Bose–Hubbard model on the body-centred tetragonal lattice at fixed chemical potential: moment bootstrap

Each site of the infinite body-centred tetragonal lattice (square layers, each site above the centre of a square) holds any number of bosons, n = b†b. A site has 4 in-plane bonds and 8 interlayer bonds.
H = −Σ_in-plane (b_i†b_j + h.c.) − 3 Σ_interlayer (b_i†b_j + h.c.) + 15 Σ n_i(n_i − 1) − 5 Σ n_i.
Bound e, the lowest energy per site over all particle numbers.

Bounds and proved ranges are rounded outwards (lower ends down, upper ends up). Gaps come from the rounded bounds.

For a first lower bound, dropping (b_i − b_j)†(b_i − b_j) ≥ 0 from every bond leaves 15n(n − 1) − 33n on each site. For n = 0, 1, 2, … this convex function starts 0, −33, −36, −9, 48, so e ≥ −36.

Trial states give the upper bounds −23.68 from a mean-field product with ⟨n⟩ = 1.35 and |⟨b⟩| = 1.11; −23.73 from a product of clusters of 4 sites.

The bootstrap works with the moments of a large periodic lattice's ground state, which stays a ground state when averaged over the space group, complex conjugation and the global phase. Let 1 be a neighbour of site 0 across an in-plane bond and 2 be a neighbour across an interlayer bond, and average over the choices. Then
e = −5⟨n⟩ + 15⟨b†²b²⟩ − 4⟨b₀†b₁⟩ − 24⟨b₀†b₂⟩.
Minimizing this under constraints that the ground state obeys gives a lower bound. For any operators O, the matrix ⟨O†O′⟩ is positive (positivity), and ⟨[H, O]⟩ = 0 (stationarity). As no O can lower the energy, the matrix G(O, O′) = ½⟨O†[H, O′] + O′†[H, O]⟩ is positive too (stability). For example,
G(b, b) = 5⟨n⟩ − 30⟨b†²b²⟩ + 4⟨b₀†b₁⟩ + 24⟨b₀†b₂⟩
G(b†, b†) = −5 + 55⟨n⟩ + 30⟨b†²b²⟩ − 4⟨b₀†b₁⟩ − 24⟨b₀†b₂⟩
G(n, n) = 4⟨b₀†b₁⟩ + 24⟨b₀†b₂⟩
G(b², b²) = −20⟨b†²b²⟩ − 60⟨b†³b³⟩ + 8⟨b₀†²b₀b₁⟩ + 48⟨b₀†²b₀b₂⟩
G(b†b², b†b²) = −25⟨b†²b²⟩ − 85⟨b†³b³⟩ − 30⟨b†⁴b⁴⟩ + 8⟨b₀†²b₀b₁⟩ + 48⟨b₀†²b₀b₂⟩ + 4⟨b₀†³b₀²b₁⟩ + 24⟨b₀†³b₀²b₂⟩
G(b†², b†²) = 40 + 440⟨n⟩ + 380⟨b†²b²⟩ + 60⟨b†³b³⟩ − 16⟨b₀†b₁⟩ − 96⟨b₀†b₂⟩ − 8⟨b₀†²b₀b₁⟩ − 48⟨b₀†²b₀b₂⟩
G(b, b†b²) = −25⟨b†²b²⟩ − 30⟨b†³b³⟩ + 4⟨b₀†²b₀b₁⟩ + 24⟨b₀†²b₀b₂⟩

The first rung is positivity for the operators 1, b₀², b₀³, and b, b† and n on site 0 and its 12 neighbours. Later rungs add stationarity and stability, which grow with the moments in use, and these groups of operators with their adjoints (not counting any that the first rung has):
hops (24 operators): b_i†b_j, n_j on bonds at site 0
cubics (122 operators): b_i, n_i b_i, n_i b_j, b_i†b_j² on the hops' bonds
pairs (49 operators): b_i², b_i b_j there
quartics (73 operators): b_i†²b_i², b_i†²b_i b_j, n_i n_j there
integers: ⟨O†(n₀ − m)(n₀ − m − 1)O′⟩ is positive, for m = 0…3 and O of degree 2 or less
Each dual certificate is checked in interval arithmetic. Its residual is controlled by a priori bounds ⟨b†ᵏbᵏ⟩ ≤ 2.1, 2.4, 3.0, 4.5, … for k = 1, 2, …, which follow from G(bᵏ, bᵏ) ≥ 0.

Each row keeps the earlier constraints. Where there was a choice, the first column shows the gap that each candidate would leave, and the best was taken. Gaps to −23.73 are relative to the size of the best trial state's hopping energy, which is 34.3.
gap if added | added | moments | largest matrix | e ≥ | gap | seconds (other candidates excluded)
– | first rung | 19 | 14 | −38.41 | 43% | 0.03
– | stationarity and stability | 36 | 14 | −38.41 | 43% | 0.05
hops 6.4%, cubics 7.6%, pairs 43%, quartics 29%, integers 36% | hops | 313 | 38 | −25.94 | 6.4% | 0.7
cubics 3.5%, pairs 4.1%, quartics 2.8%, integers 6.4% | quartics | 842 | 111 | −24.69 | 2.8% | 4
cubics 2.4%, pairs 2.8%, integers 2.7% | cubics | 2486 | 111 | −24.54 | 2.4% | 57
pairs 2.4%, integers 2.4% | pairs | 2486 | 111 | −24.54 | 2.4% | 85
– | integers | 2486 | 111 | −24.54 | 2.4% | 78
The last rung has 110 stationarity equations. Its gap is 4.3% without stability, 3.5%* without quartics, 3.3% without hops, 2.7% without cubics and still 2.4% without any one of pairs, stationarity or integers. An asterisk means that the solver stalled short of the optimum, and the entry is the best that was certified with those constraints or some of them.

Some optimal moments of the first and last rungs follow. They are uncertified, and quantities at an optimum use their unrounded values. Extremizing a moment on the last rung, with the energy held below the best trial state's, proves a range for it. A dash marks a first-rung moment that isn't in e, or a range that wasn't calculated.
moment | first rung | last rung | proved range
⟨n⟩ | 1.60 | 1.37 | 1.27 to 1.42
⟨b†²b²⟩ | 0.96 | 1.15 | 0.95 to 1.27
⟨b₀†b₁⟩ | 1.60 | 1.24 | 1.09 to 1.29
⟨b₀†b₂⟩ | 1.600 | 1.249 | –
⟨n₀n₁⟩ | – | 1.829 | –
⟨b†³b³⟩ | – | 0.566 | –
At the last optimum, G(b, b†b²)² ≤ G(b, b) G(b†b², b†b²) reads 8.03² ≤ 7.29 × 16.6. The density is strictly between 1 and 2, which excludes a Mott insulator of integer filling. In all, −24.54 ≤ e ≤ −23.73. Fitted to the last rung's moments, the operator A ≈ b₀ + 0.46n₀b₀ + 0.0019 Σ_in-plane b_j − 0.16 Σ_interlayer b_j + 0.0003n₀ Σ_in-plane b_j + 0.013n₀ Σ_interlayer b_j + 0.0032 Σ_in-plane n_j b_j − 0.039 Σ_interlayer n_j b_j has ⟨A†A⟩ = 0.00015 before rounding, against 1.4 for its first term alone, so its square is a nearly tight constraint.

With stationarity, stability, hops, quartics and cubics added, at other chemical potentials:
coefficient of Σ n | e ≥ | trial state's e | ⟨n⟩
10 | −8.09 | −7.53 | 0.70 to 0.88
5/2 | −15.29 | −14.59 | 0.99 to 1.16
−25/2 | −35.80 | −34.87 | 1.53 to 1.69
−20 | −49.02 | −48.03 | 1.80 to 1.95